Euler–Rayleigh sums for a confined well in three dimensions

(a) A particle in three dimensions is kept in r < 1, with ∂ψ/∂n = −4ψ at r = 1. It has H = p² − λv, with ħ = 1 and v = 1/r + 1. Enclose the coupling λ₁ above which it has a negative level with angular momentum ℓ = 1. Also bound the next such coupling λ₂ with the same symmetry.
(b) As in (a), with ℓ = 2.

Bounds are rounded outwards (lower ones down, upper ones up). Gaps and percentages come from the rounded numbers as printed.

(a) Writing ψ = rYf(r), with Y a spherical harmonic, makes f a radial function in 5 dimensions, with ∇²f = f″ + 4f′/r and weight r⁴. The wall sets f′(1) = −5f(1). The regular solution of −∇²f = λvf is Σ(−λ)ᵏfₖ, with f₀ = 1, and each rⁿ in vfₖ puts rⁿ⁺²/((n + 2)(n + 5)) into fₖ₊₁. With cₖ = fₖ(1) + fₖ′(1)/5, Σ(−λ)ᵏcₖ is entire of order ½ and equals Π(1 − λ/λⱼ). Newton's identities give sₖ = Σλⱼ⁻ᵏ, and sₖ^(−1/k) < λ₁ < sₖ₋₁/sₖ.

Order 1:
  f₁ = r/4 + r²/10
  c₁ = 3/10 + 7/50 = 11/25
  s₁ = c₁ = 11/25
so λ₁ ≥ 2.27.

Order 2:
  f₂ = r²/40 + 7r³/360 + r⁴/280
  c₂ = 7/200 + 7/225 + 9/1400 = 457/6300
  s₂ = c₁s₁ − 2c₂ = 121/625 − 457/3150 = 3821/78750
so λ₁ ≥ 4.53 and λ₁ ≤ 9.07.

Order 3:
  f₃ = r³/720 + r⁴/630 + 29r⁵/50400 + r⁶/15120
  c₃ = 1/450 + 1/350 + 29/25200 + 11/75600 = 241/37800
  s₃ = c₁s₂ − c₂s₁ + 3c₃ = 42031/1968750 − 5027/157500 + 241/12600 = 67399/7875000
so λ₁ ≥ 4.888 and λ₁ ≤ 5.67.

So 4.888 ≤ λ₁ ≤ 5.670, a gap of 16% of λ₁ itself. Numerically (uncertified) λ₁ ≈ 4.9866. On the same scale the lower bounds 2.270, 4.530 and 4.888 miss it by 54%, 9.2% and 2.0%, and the upper bounds 9.070 and 5.670 by 82% and 14%.

Removing the first term from s₂, which works best, gives λ₂ ≥ (3821/78750 − 1/5.67²)^(−1/2) ≥ 7.5, against about 13.4 (uncertified).

(b) Writing ψ = r²Yf(r), with Y a spherical harmonic, makes f a radial function in 7 dimensions, with ∇²f = f″ + 6f′/r and weight r⁶. The wall sets f′(1) = −6f(1). The regular solution of −∇²f = λvf is Σ(−λ)ᵏfₖ, with f₀ = 1, and each rⁿ in vfₖ puts rⁿ⁺²/((n + 2)(n + 7)) into fₖ₊₁. With cₖ = fₖ(1) + fₖ′(1)/6, Σ(−λ)ᵏcₖ is entire of order ½ and equals Π(1 − λ/λⱼ).

Order 1:
  f₁ = r/6 + r²/14
  c₁ = 7/36 + 2/21 = 73/252
  s₁ = c₁ = 73/252
so λ₁ ≥ 3.45.

Order 2:
  f₂ = r²/84 + 5r³/504 + r⁴/504
  c₂ = 1/63 + 5/336 + 5/1512 = 103/3024
  s₂ = c₁s₁ − 2c₂ = 5329/63504 − 103/1512 = 1003/63504
so λ₁ ≥ 7.9 and λ₁ ≤ 18.4.

Order 3:
  f₃ = r³/2016 + 11r⁴/18144 + r⁵/4200 + r⁶/33264
  c₃ = 1/1344 + 55/54432 + 11/25200 + 1/16632 = 67393/29937600
  s₃ = c₁s₂ − c₂s₁ + 3c₃ = 73219/16003008 − 7519/762048 + 67393/9979200 = 6433313/4400827200
so λ₁ ≥ 8.81 and λ₁ ≤ 10.81.

So 8.81 ≤ λ₁ ≤ 10.81, a gap of 22% of λ₁ itself. Numerically (uncertified) λ₁ ≈ 9.103. On the same scale the lower bounds 3.45, 7.90 and 8.81 miss it by 62%, 13% and 3.2%, and the upper bounds 18.40 and 10.81 by 102% and 19%.

Removing the first term from s₂, which works best, gives λ₂ ≥ (1003/63504 − 1/10.81²)^(−1/2) ≥ 11.7, against about 21.1 (uncertified).